Young-diagram inequalities for an SU(4) strip with three sites and one pentagon per cell

For each n ∈ ℤ, the sites aₙ, bₙ and cₙ have four states (colours), P swaps two sites, and

H = Σₙ [P(aₙ, cₙ) + P(bₙ, aₙ₊₁) + P(aₙ, aₙ₊₁) + P(cₙ, bₙ₊₁)].

Bound the ground-state energy per cell, e, in exact rationals.

Bounds are rounded outwards (lower ones down, upper ones up), but values after ≈ are rounded to the nearest. The gap and percentages come from the printed bounds.

Averaged over n, let x = ⟨P(aₙ, cₙ) + P(bₙ, aₙ₊₁)⟩/2, y = ⟨P(aₙ, aₙ₊₁)⟩ and z = ⟨P(cₙ, bₙ₊₁)⟩, so that e = 2x + y + z. A block here is two groups of sites, with one coupling inside each and one between them. The sum P(A) of all swaps in a group equals Σ(column − row) over the boxes of its Young diagram, which has at most four rows and is written by row lengths. The swaps across are P(A; B) = P(A ∪ B) − P(A) − P(B), and α⊗β → γ gives the diagrams of A, B and A ∪ B. A block's lowest level, averaged over its images under the lattice's symmetries, is a linear inequality on the means, and a linear program combines these.

Single bonds give x ≥ −1, y ≥ −1 and z ≥ −1, so e ≥ −2 − 1 − 1 = −4. Such blocks of three or four gain nothing in x, y and z alone.

Blocks of five sites:
- P(a₁, b₁, c₂, a₃; a₂) is least for [211]⊗[1] → [2111], at −5 + 2 = −3, so x + y ≥ −3/2 (the last optimum had −2).
Then e = x + (x + y) + z ≥ −1 − 3/2 − 1 = −7/2 = −3.5. An optimal point is x = −1, y = −1/2, z = −1. Such blocks of six gain nothing in x, y and z alone.

Bring in the uncoupled p = ⟨P(aₙ, bₙ₊₁) + P(cₙ, aₙ₊₂)⟩/2, which must cancel in the end:
- P(c₁, a₂, b₂; a₁, a₃) is least for [21]⊗[11] → [2111], at −5 − 0 + 1 = −4, so x + y + p ≥ −2.
- 2P(a₁, b₂; c₁) − P(a₁, b₂) is least for [11]⊗[1] → [111], at 2(−3 + 1) − (−1) = −3, tied with [2]⊗[1] → [21], so 2x + 2z − p ≥ −3.
Then e = (1/2)(x + y) + (1/2)(x + y + p) + (1/2)(2x + 2z − p) ≥ −3/4 − 1 − 3/2 = −13/4 = −3.25. An optimal point is x = −3/4, y = −3/4, z = −1, p = −1/2.

Bring in the uncoupled q = ⟨P(aₙ, bₙ) + P(cₙ, aₙ₊₁)⟩/2, which must cancel in the end:
- 3P(c₁, a₂, b₂; a₁, a₃) + P(c₁, a₂, b₂) is least for [111]⊗[2] → [2111], at 3(−5 + 3 − 1) + (−3) = −12, tied with [21]⊗[11] → [2111], so 6x + 6y + z + 6p + 2q ≥ −12.
- 2P(a₁, b₁; a₂) − P(a₁, b₁) is least for [11]⊗[1] → [111], at 2(−3 + 1) − (−1) = −3, tied with [2]⊗[1] → [21], so 2x + 2y − q ≥ −3.
Then e = (1/13)x + (3/13)(x + y) + (1/13)(6x + 6y + z + 6p + 2q) + (2/13)(2x + 2y − q) + (6/13)(2x + 2z − p) ≥ −1/13 − 9/26 − 12/13 − 6/13 − 18/13 = −83/26 ≈ −3.1923. An optimal point is x = −1, y = −1/2, z = −9/13, p = −5/13, q = 0.

All two-group blocks of up to six among seven consecutive sites (ordered a₁, b₁, c₁, a₂, …), with 12 unknowns, give e ≥ −3.1677 from 11 inequalities, a separate certificate that is not printed. The uncoupled p and q were picked with hindsight, by trying subsets of the means in this program's certificate.

From above, take products of antisymmetrized blocks. A swap is −1 inside one, and between blocks its mean is the chance of equal colours. Periods of 1, 2, 3 and 4 cells were searched.
- Single sites, repeated every two cells: give colour 1 to a₁, b₁, colour 2 to c₁, a₂ and colour 3 to b₂, c₂. Then x = 0, y = 0 and z = 0, so e ≤ 0.
- Pairs, repeated every two cells: antisymmetrize a₁a₂ in colours {1, 2}, c₁b₂ in colours {3, 4} and c₂b₃ in colours {3, 4}. Then x = 0, y = (−1 + 1/2)/2 = −1/4 and z = −1, so e ≤ −5/4 = −1.25.
- Up to four sites, repeated every four cells: antisymmetrize a₁b₁c₁a₂ in a singlet, b₂a₃c₃b₄ in a singlet and c₂b₃a₄c₄ in a singlet. Then x = (−6×1 + 2×1/4)/8 = −11/16, y = (−1 + 3×1/4)/4 = −1/16 and z = (2×1/4 − 2×1)/4 = −3/8, so e ≤ −29/16 = −1.8125.

Numerically, weighted clusters of 8 sites certify e ≥ −2.967 (0.7 s for the best cluster tried), and a matrix-product state of bond dimension 32 certifies e ≤ −2.313 (8 s). The gap between the rational bounds −3.1677 (from all two-group blocks) and −29/16 is 1.355, about 41% of the best upper bound's depth below the infinite-temperature energy of 1.

The matrix-product state has x = −0.576, y = −0.283, z = −0.877, p = −0.199 and q = 0.412 (uncertified).